# Second-order perturbation theory made rigorous with dressed annihilators: two C–H σ bonds of allyl alcohol

Allyl alcohol (C₃H₆O, SMILES C=CCO, with its heavy atoms numbered from the left). Bond lengths in Å: C1–H5, C1–H6 1.08. We keep 4 electrons in 4 localized RHF/cc-pVDZ orbitals, and freeze the other 28. Filled in the mean field: 1 = σ(C1–H5), 2 = σ(C1–H6). Empty: 3 = σ*(C1–H5), 4 = σ*(C1–H6).

H = Σ h_pq E_pq + ½ Σ (pq|rs) (E_pq E_rs − δ_qr E_ps), where E_pq = a†_p↑ a_q↑ + a†_p↓ a_q↓. It is defined by these rounded integrals, in units of 5 millihartree, with h_pq = h_qp and (pq|rs) = (qp|rs) = (rs|pq). Any others are zero.
h11 = −435, h22 = −435, h33 = −256, h44 = −255, h12 = −28, h13 = −37, h14 = −10, h23 = −9, h24 = −37, h34 = −11
(11|11) = 140, (11|22) = 81, (11|33) = 129, (11|44) = 83, (22|22) = 140, (22|33) = 83, (22|44) = 129, (33|33) = 129, (33|44) = 85, (44|44) = 129
(12|12) = 3, (13|13) = 31, (14|14) = 4, (23|23) = 4, (24|24) = 31, (34|34) = 4
(11|12) = 3, (11|13) = 1, (11|23) = 6, (11|24) = 19, (11|34) = 1, (22|12) = 3, (22|13) = 19, (22|14) = 6, (22|23) = −1, (22|24) = 1, (22|34) = 1, (33|12) = 2, (33|14) = −1, (33|23) = 5, (33|24) = 21, (33|34) = −1, (44|12) = 2, (44|13) = 21, (44|14) = 5, (44|23) = −1, (44|24) = −1, (44|34) = −1
(12|13) = 2, (12|14) = 3, (12|23) = 3, (12|24) = 2, (12|34) = 3, (13|14) = 1, (13|23) = −1, (13|24) = 8, (13|34) = −2, (14|23) = 3, (14|24) = −1, (14|34) = 3, (23|24) = 1, (23|34) = 4, (24|34) = −2

Proved bounds are rounded outwards, and the gaps between them come from the printed numbers. Means, estimates and other approximate numbers below are rounded one at a time, so a list of them can miss its exact total in the last digit, and one that shows as zero may just be small.

The aim is to bound the lowest energy E of 4 electrons from below. The plan, which follows Hastings, is to square operators that annihilate the ground state to first order in the repulsion. Write E12 for E_pq with p = 1 and q = 2, n1 = E11, T12 = E12 + E21, a1 = a_1↑ and |A|² = A†A.

## Normal order about the mean field

The mean-field determinant Φ = |2200⟩ has the energy −1142, which is worked out below. Let i and j run over its filled orbitals and a and b over its empty ones, and count holes and excited electrons by x1 = 2 − n1, x2 = 2 − n2, x3 = n3 and x4 = n4. Then
H = −1142 + F + V + V† + W,
where V = ½ Σ (ia|jb) E_ai E_bj excites two electrons:
V = 15.5 E31² + E31E41 − E31E32 + 8 E31E42 + 2 E41² + 3 E41E32 − E41E42 + 2 E32² + E32E42 + 15.5 E42²
W is the rest of the repulsion, written with operators X_pq (p ≤ q) that give zero on Φ: the de-excitations E_ia, the T_ij and T_ab, and δn_p, which is n_p less its value in Φ. It is Σ (pq|rs) X_pq† X_rs, with a factor ½ on each term in which neither X is a de-excitation. That leaves a one-electron operator F. It is the Fock operator, measured from Φ,
136 x1 + 136 x2 + 133 x3 + 134 x4 − 22 T12 − T13 − T24 − 9 T34
less the self-repulsion that W gives to a single hole or excited electron, which is ½ Σ_k (ik|kj) or ½ Σ_c (ac|cb), summed over the orbitals on its own side:
F = 64.5 x1 + 64.5 x2 + 66.5 x3 + 67.5 x4 − 19 T12 − T13 − T24 − 8 T34

## A trial state

H is small enough to diagonalize numerically, so we use the ground state and its energy to choose a short trial state, allowing up to seven configurations and 26 determinants in all. For an upper bound, mix these configurations, where |↑↓20⟩ means a†_1↑ a†_2↓ a†_3↑ a†_3↓ acting on the vacuum, and so on:
φ1 = |2200⟩
φ2 = |0220⟩
φ3 = |2002⟩
φ4 = |↑↑↓↓⟩ + |↑↓↑↓⟩ − 2|↑↓↓↑⟩ − 2|↓↑↑↓⟩ + |↓↑↓↑⟩ + |↓↓↑↑⟩
φ5 = |0022⟩
φ6 = |↑↓20⟩ − |↓↑20⟩
φ7 = |↑↓02⟩ − |↓↑02⟩
The determinant |2200⟩ has the energy −2·435 − 2·435 + 140 + 140 + 4·81 − 2·3 = −1142. By the Slater–Condon rules, the lower triangle of ⟨φi|H + 1142|φj⟩ is
φ1: 0
φ2: 31, 353
φ3: 31, 0, 355
φ4: −48, −30, −30, 4530
φ5: 0, 31, 31, −48, 710
φ6: 2, −40, 0, −66, −2, 724
φ7: 2, 0, −40, −66, −2, 8, 728
Take ψ = 200 φ1 − 17 φ2 − 17 φ3 + 2 φ4 + 2 φ5 − φ6 − φ7. Then ⟨ψ|H + 1142|ψ⟩ = −237256 and ⟨ψ|ψ⟩ = 40634, so E ≤ −1142 − 237256/40634 ≤ −1147.83.

For comparison, second-order perturbation theory lowers the energy by Σ (ia|jb)(2 (ia|jb) − (ib|ja))/(ε_a + ε_b − ε_i − ε_j). With the diagonal of the Fock matrix as ε, and one term for each set of orbitals, that is 961/538 + 2/539 + 2/538 + 196/539 + 16/540 + 2/540 + 16/538 + 2/539 + 961/540 ≈ 4.00. It is an estimate, and not a bound in either direction.

## Dropping the rest of the repulsion

W gives zero on Φ, so dropping it costs nothing at first order. But it has to be nonnegative, and the factor ½, or the rounding of the integrals, can spoil that. Here |E23|² has the coefficient 4, T34² has 2 and each of their cross terms 4, whose square is more than the product. Add a little of some |X|², and pay for that out of F, using |E_ia|² ≤ x_i + x_a, δn_p² ≤ 2 x_p, and T_pq² ≤ 2 x_p + 2 x_q for two filled or two empty orbitals. Where W has some to spare, it can give to F instead, because an integer q has q² ≥ ±q. We tune these amounts numerically for the best bound, together with the weights of the squares in the next section.

Since the δn add up to zero, δn4 can be eliminated, and an exact Cholesky factorization of the coefficients then shows that
W + 3.7 δn3² + 2.6 δn4² + 1.1 T12² + 2.3|E14|² + 3.5|E23|² + 1.6 T34² − 8.5 δn1² − 5.6 δn2² ≥ 0.
The terms after W are at most −4 x1 + 0.1 x2 + 14.1 x3 + 10.7 x4, which comes out of F.

## Dressing the annihilators

To first order the ground state is (1 − ½ Σ t_iajb E_ai E_bj) Φ, for some amplitudes t. To that order it is annihilated by a_a + θ_a and by a_i† + θ_i, where
θ_a = Σ t_iajb a_i E_bj (summed over i, j, b) and θ_i = −Σ t_iajb a_a† E_bj (summed over a, j, b).
Square each of these with a weight w_p, and add its partner w_p |θ_p†|², and the same for spin down. The squares contain w_p x_p, which comes out of F. Their cross terms add up to exactly V + V† if
t_iajb = (ia|jb)/(w_i + w_a + w_j + w_b).
What remains is the anticommutator w_p (θ†θ + θθ†), in which the partner has cancelled the terms with six fermion operators. To bound it, expand θ = Σ c_m m, where each m is a different product of three operators that create holes or excited electrons. Each m†m + mm† is at most 1. If m and m′ have no factor in common, m† anticommutes with m′. If they share one or two factors, their cross terms are at most ½ |c c′| or |c c′| times the number of holes and excited electrons in the spin orbitals that they don't share.

The constants add up to the second-order formula with w_a in place of ε_a and −w_i in place of ε_i, so the weights should be as large as F allows. Its coefficients of x, after paying for W, are (68.5, 64.4, 52.4, 56.8). There are as many holes as excited electrons, so a chemical potential can move any amount from one side to the other. Only the sums w_i + w_a matter, and the tightest limit is about w2 + w3 ≤ 116.8. It can be worth exceeding a limit, but then the leftover one-electron operator goes negative, and that is paid for below. To avoid that, some must also be kept back for the cross terms, and a term b T_pq between two filled or two empty orbitals needs the amounts kept back from them to have a product of about b² or more. We alternate between tuning and adjusting what is kept back for the cross terms, and stop after three adjustments. Tuning the weights numerically, together with the changes to W, gives
w1 = 46, w2 = 42, w3 = 42, w4 = 46
The second-order formula then gives 961/176 + 2/180 + 2/172 + 196/176 + 16/184 + 2/180 + 16/168 + 2/172 + 961/176 ≈ 12.26.
With Σ for the sum over the two spins, and rounding up,
θ1 = −(31/176) a3†E31 − (1/180) a3†E41 + (1/172) a3†E32 − (8/176) a3†E42 − (1/180) a4†E31 − (4/184) a4†E41 − (3/176) a4†E32 + (1/180) a4†E42
46 Σ (θ1†θ1 + θ1θ1†) ≤ 3.21 + 0.5 x1 + 0.59 x2 + 0.81 x3 + 0.84 x4
θ2 = (1/172) a3†E31 − (3/176) a3†E41 − (4/168) a3†E32 − (1/172) a3†E42 − (8/176) a4†E31 + (1/180) a4†E41 − (1/172) a4†E32 − (31/176) a4†E42
42 Σ (θ2†θ2 + θ2θ2†) ≤ 2.94 + 0.55 x1 + 0.46 x2 + 0.8 x3 + 0.76 x4
θ3 = (31/176) a1E31 + (1/180) a1E41 − (1/172) a1E32 + (8/176) a1E42 − (1/172) a2E31 + (3/176) a2E41 + (4/168) a2E32 + (1/172) a2E42
42 Σ (θ3†θ3 + θ3θ3†) ≤ 2.94 + 0.76 x1 + 0.8 x2 + 0.46 x3 + 0.55 x4
θ4 = (1/180) a1E31 + (4/184) a1E41 + (3/176) a1E32 − (1/180) a1E42 + (8/176) a2E31 − (1/180) a2E41 + (1/172) a2E32 + (31/176) a2E42
46 Σ (θ4†θ4 + θ4θ4†) ≤ 3.21 + 0.84 x1 + 0.81 x2 + 0.59 x3 + 0.5 x4

Subtracting all this leaves the one-electron operator
19.85 x1 + 19.74 x2 + 7.74 x3 + 8.15 x4 − 19 T12 − T13 − T24 − 8 T34
It is zero in Φ. Filling the lowest eigenvectors of its matrix, with their eigenvalues bounded in exact arithmetic, shows that it is never below −0.18. Hence
E ≥ −1142 − 3.21 − 2.94 − 2.94 − 3.21 − 0.18 = −1154.48

The lower bound is at most 6.65 below the upper bound. Evaluating each nonnegative part in ψ shows where that slack lies.

| part | slack |
| --- | --- |
| the squares of the dressed operators | 3.45 |
| their partners | 0.09 |
| the bounds on the anticommutators | 0.21 |
| the dropped W, and the bounds on the terms added to it | 1.89 |
| the leftover one-electron operator | 1.00 |
| rounding of the total and of the rows above | 0.01 |

We also tried keeping parts of |E13|² and |E24|² back from W and dressing them too, but that raised the bound by only about 0.13, so we stay with the simpler proof. For such a try we roughly estimate each de-excitation's gain, and take up to four, in the order of their orbitals, from those whose estimates are over 8% of the largest.

## Result

So −1154.48 ≤ E ≤ −1147.83 is proved for this Hamiltonian. The window is 6.65 wide (about 33 millihartree), against the 5.83 by which the upper bound lies below the mean-field determinant. Diagonalizing in floating point gives E ≈ −1147.95, which isn't part of the proof.

# The same method for 6 electrons in 6 orbitals of the molecule CCC(N)ON

The molecule C₃H₁₀N₂O (SMILES CCC(N)ON, with its heavy atoms numbered from the left). Bond lengths in Å: C2–C3 1.53; C3–O 1.43; C2–H10 1.09. We keep 6 electrons in 6 localized RHF/6-31G* orbitals, and freeze the other 44. Filled in the mean field: 1 = σ(C3–O), 2 = σ(C2–C3), 3 = σ(C2–H10). Empty: 4 = σ*(C3–O), 5 = σ*(C2–C3), 6 = σ*(C2–H10). Only the repulsion integrals that round to at least 10 millihartree in size are kept, and the mean field of the others is included in h.

H = Σ h_pq E_pq + ½ Σ (pq|rs) (E_pq E_rs − δ_qr E_ps), where E_pq = a†_p↑ a_q↑ + a†_p↓ a_q↓. It is defined by these rounded integrals, in units of 5 millihartree, with h_pq = h_qp and (pq|rs) = (qp|rs) = (rs|pq). Any others are zero.
h11 = −608, h22 = −598, h33 = −521, h44 = −397, h55 = −410, h66 = −346, h12 = −26, h13 = −3, h14 = −15, h15 = 11, h23 = −32, h24 = −12, h25 = 2, h26 = −10, h34 = 3, h35 = −19, h36 = −42, h45 = 16, h46 = −5, h56 = −11
(11|11) = 169, (11|22) = 77, (11|33) = 48, (11|44) = 136, (11|55) = 77, (11|66) = 47, (22|22) = 143, (22|33) = 81, (22|44) = 89, (22|55) = 128, (22|66) = 83, (33|33) = 138, (33|44) = 50, (33|55) = 83, (33|66) = 127, (44|44) = 130, (44|55) = 90, (44|66) = 50, (55|55) = 125, (55|66) = 85, (66|66) = 127
(12|12) = 2, (14|14) = 34, (15|15) = 2, (23|23) = 3, (24|24) = 4, (25|25) = 31, (26|26) = 4, (35|35) = 4, (36|36) = 31, (45|45) = 5, (56|56) = 4
(11|12) = 3, (11|14) = −21, (11|15) = 2, (11|23) = 2, (11|24) = 7, (11|25) = −17, (11|35) = 3, (11|36) = 4, (11|45) = −6, (11|56) = 2, (22|12) = 2, (22|14) = 16, (22|15) = −5, (22|23) = 3, (22|25) = −2, (22|35) = 6, (22|36) = 19, (22|45) = −2, (22|56) = 2, (33|14) = 4, (33|15) = −3, (33|23) = 5, (33|25) = 18, (33|26) = 5, (33|34) = −3, (33|35) = 2, (33|45) = −2, (33|56) = 3, (44|12) = 3, (44|14) = −2, (44|24) = 4, (44|25) = −22, (44|35) = 4, (44|36) = 5, (44|45) = −2, (55|14) = 16, (55|15) = −4, (55|23) = 2, (55|35) = 5, (55|36) = 20, (66|14) = 4, (66|15) = −3, (66|23) = 3, (66|25) = 20, (66|26) = 3, (66|34) = −3, (66|45) = −2
(12|14) = 2, (12|15) = −2, (12|24) = 3, (12|25) = −2, (12|45) = −3, (14|15) = −2, (14|25) = −7, (14|36) = 2, (14|45) = 2, (15|24) = −2, (15|45) = 3, (23|25) = 2, (23|26) = 3, (23|35) = 3, (23|56) = 3, (24|45) = −4, (25|36) = 8, (26|35) = 3, (26|56) = 4, (35|56) = 4

The aim is to bound the lowest energy E of 6 electrons from below.

## Normal order about the mean field

The mean-field determinant Φ = |222000⟩ has the energy −2190, which is worked out below. Let i and j run over its filled orbitals and a and b over its empty ones, and count holes and excited electrons by x1 = 2 − n1, x2 = 2 − n2, x3 = 2 − n3, x4 = n4, x5 = n5 and x6 = n6. Then
H = −2190 + F + V + V† + W,
where V = ½ Σ (ia|jb) E_ai E_bj excites two electrons:
V = 17 E41² − 2 E41E51 − 7 E41E52 + 2 E41E63 + E51² − 2 E51E42 + 2 E42² + 15.5 E52² + 8 E52E63 + 2 E62² + 3 E62E53 + 2 E53² + 15.5 E63²
W is the rest of the repulsion, written with operators X_pq (p ≤ q) that give zero on Φ: the de-excitations E_ia, the T_ij and T_ab, and δn_p, which is n_p less its value in Φ. That leaves a one-electron operator F. It is the Fock operator, measured from Φ,
191 x1 + 144 x2 + 128 x3 + 115 x4 + 129 x5 + 133 x6 − 21 T12 − 3 T13 + T14 − T15 − 20 T23 + T25 − T35 + T36 − 2 T45 − 5 T46 + 3 T56
less the self-repulsion that W gives to a single hole or excited electron, which is ½ Σ_k (ik|kj) or ½ Σ_c (ac|cb), summed over the orbitals on its own side:
F = 105.5 x1 + 70 x2 + 57.5 x3 + 47.5 x4 + 62 x5 + 67.5 x6 − 18.5 T12 − 3 T13 + T14 − T15 − 16 T23 + T25 − T35 + T36 − T45 − 5 T46 + 3 T56

## A trial state

H is small enough to diagonalize numerically, so we use the ground state and its energy to choose a short trial state, allowing up to seven configurations and 26 determinants in all. For an upper bound, mix these configurations, where |2↑↓0↑↓⟩ means a†_1↑ a†_1↓ a†_2↑ a†_3↓ a†_5↑ a†_6↓ acting on the vacuum, and so on:
φ1 = |222000⟩
φ2 = |220002⟩
φ3 = |022200⟩
φ4 = |202020⟩
φ5 = |2↑↑0↓↓⟩ + |2↑↓0↑↓⟩ − 2|2↑↓0↓↑⟩ − 2|2↓↑0↑↓⟩ + |2↓↑0↓↑⟩ + |2↓↓0↑↑⟩
φ6 = |↑↑2↓↓0⟩ + |↑↓2↑↓0⟩ − 2|↑↓2↓↑0⟩ − 2|↓↑2↑↓0⟩ + |↓↑2↓↑0⟩ + |↓↓2↑↑0⟩
φ7 = |200022⟩
The determinant |222000⟩ has the energy −2·608 − 2·598 − 2·521 + 169 + 143 + 138 + 4·77 + 4·48 + 4·81 − 2·2 − 2·3 = −2190. By the Slater–Condon rules, the lower triangle of ⟨φi|H + 2190|φj⟩ is
φ1: 0
φ2: 31, 341
φ3: 34, 0, 435
φ4: 31, 0, 0, 364
φ5: −48, −30, 0, −30, 4506
φ6: 42, 0, 24, 24, 36, 5004
φ7: 0, 31, 0, 31, −48, 0, 707
Take ψ = 500 φ1 − 44 φ2 − 38 φ3 − 41 φ4 + 5 φ5 − 4 φ6 + 4 φ7. Then ⟨ψ|H + 2190|ψ⟩ = −2214546 and ⟨ψ|ψ⟩ = 255569, so E ≤ −2190 − 2214546/255569 ≤ −2198.66.

For comparison, second-order perturbation theory lowers the energy by Σ (ia|jb)(2 (ia|jb) − (ib|ja))/(ε_a + ε_b − ε_i − ε_j). With the diagonal of the Fock matrix as ε, and one term for each set of orbitals, that is 1156/612 + 8/626 + 156/579 + 16/567 + 4/640 + 16/518 + 961/546 + 196/534 + 16/554 + 16/514 + 961/522 ≈ 6.26.

## Dropping the rest of the repulsion

W gives zero on Φ, so dropping it costs nothing at first order. But it has to be nonnegative, and the factor ½, or the rounding of the integrals, can spoil that. Here |E26|² has the coefficient 4, T56² has 2 and each of their cross terms 4, whose square is more than the product. Add a little of some |X|², and pay for that out of F, using |E_ia|² ≤ x_i + x_a, δn_p² ≤ 2 x_p, and T_pq² ≤ 2 x_p + 2 x_q for two filled or two empty orbitals. Where W has some to spare, it can give to F instead, because an integer q has q² ≥ ±q.

Since the δn add up to zero, δn6 can be eliminated, and an exact Cholesky factorization of the coefficients then shows that
W + 4.9 δn1² + 0.9 δn4² + 3.6 δn5² + 3.5 δn6² + 2.1 T12² + 4.7|E15|² + 1.5 T23² + 4.2|E24|² + 4.5|E25|² + 4.7|E26|² + 3.8|E34|² + 5.9|E35|² + 1.4 T45² + 2.2 T56² − 7.3 δn2² − 7.7 δn3² ≥ 0.
The terms after W are at most 18.7 x1 + 13.3 x2 + 5 x3 + 12.6 x4 + 29.5 x5 + 16.1 x6, which comes out of F.

## Dressing the annihilators

The constants add up to the second-order formula with w_a in place of ε_a and −w_i in place of ε_i, so the weights should be as large as F allows. Its coefficients of x, after paying for W, are (86.8, 56.7, 52.5, 34.9, 32.5, 51.4). Only the sums w_i + w_a matter, and the tightest limit is about w3 + w5 ≤ 85. It can be worth exceeding a limit, but then the leftover one-electron operator goes negative, and that is paid for below. Tuning the weights numerically, together with the changes to W, gives
w1 = 52, w2 = 24, w3 = 24, w4 = 29, w5 = 24, w6 = 41
The second-order formula then gives 1156/162 + 8/157 + 156/129 + 16/146 + 4/152 + 16/106 + 961/96 + 196/113 + 16/130 + 16/96 + 961/130 ≈ 28.11.
With Σ for the sum over the two spins, and rounding up,
θ1 = −(34/162) a4†E41 + (2/157) a4†E51 + (7/129) a4†E52 − (2/146) a4†E63 + (2/157) a5†E41 − (2/152) a5†E51 + (2/129) a5†E42
52 Σ (θ1†θ1 + θ1θ1†) ≤ 5.16 + 0.86 x1 + 0.91 x2 + 0.24 x3 + 1.33 x4 + 1.34 x5 + 0.24 x6
θ2 = (2/129) a4†E51 − (4/106) a4†E42 + (7/129) a5†E41 − (31/96) a5†E52 − (8/113) a5†E63 − (4/130) a6†E62 − (3/113) a6†E53
24 Σ (θ2†θ2 + θ2θ2†) ≤ 5.72 + 0.67 x1 + 1.08 x2 + 0.84 x3 + x4 + 1.71 x5 + 1.13 x6
θ3 = −(3/113) a5†E62 − (4/96) a5†E53 − (2/146) a6†E41 − (8/113) a6†E52 − (31/130) a6†E63
24 Σ (θ3†θ3 + θ3θ3†) ≤ 3.2 + 0.13 x1 + 0.62 x2 + 0.56 x3 + 0.13 x4 + 0.88 x5 + 0.87 x6
θ4 = (34/162) a1E41 − (2/157) a1E51 − (7/129) a1E52 + (2/146) a1E63 − (2/129) a2E51 + (4/106) a2E42
29 Σ (θ4†θ4 + θ4θ4†) ≤ 2.95 + 0.79 x1 + 0.78 x2 + 0.14 x3 + 0.56 x4 + 0.61 x5 + 0.14 x6
θ5 = −(2/157) a1E41 + (2/152) a1E51 − (2/129) a1E42 − (7/129) a2E41 + (31/96) a2E52 + (8/113) a2E63 + (3/113) a3E62 + (4/96) a3E53
24 Σ (θ5†θ5 + θ5θ5†) ≤ 5.7 + 0.79 x1 + 1.62 x2 + 1.21 x3 + 0.66 x4 + 1.07 x5 + 0.86 x6
θ6 = (4/130) a2E62 + (3/113) a2E53 + (2/146) a3E41 + (8/113) a3E52 + (31/130) a3E63
41 Σ (θ6†θ6 + θ6θ6†) ≤ 5.41 + 0.21 x1 + 1.36 x2 + 1.35 x3 + 0.21 x4 + 1.03 x5 + 0.92 x6

Subtracting all this leaves the one-electron operator
31.35 x1 + 26.33 x2 + 24.16 x3 + 2.01 x4 + 1.86 x5 + 6.24 x6 − 18.5 T12 − 3 T13 + T14 − T15 − 16 T23 + T25 − T35 + T36 − T45 − 5 T46 + 3 T56
It is zero in Φ. Filling the lowest eigenvectors of its matrix, with their eigenvalues bounded in exact arithmetic, shows that it is never below −1.58. Hence
E ≥ −2190 − 5.16 − 5.72 − 3.2 − 2.95 − 5.7 − 5.41 − 1.58 = −2219.72

The lower bound is at most 21.06 below the upper bound.

| part | slack |
| --- | --- |
| the squares of the dressed operators | 13.62 |
| their partners | 0.20 |
| the bounds on the anticommutators | 0.47 |
| the dropped W, and the bounds on the terms added to it | 3.85 |
| the leftover one-electron operator | 2.91 |
| rounding of the total and of the rows above | 0.01 |

We also tried keeping parts of |E14|², |E25|² and |E36|² back from W and dressing them too, but tuning showed that little or nothing is worth keeping, so we stay with the simpler proof.

## Result

So −2219.72 ≤ E ≤ −2198.66 is proved for this Hamiltonian. The window is 21.06 wide (about 105 millihartree), against the 8.66 by which the upper bound lies below the mean-field determinant. Diagonalizing in floating point gives E ≈ −2199.00, which isn't part of the proof.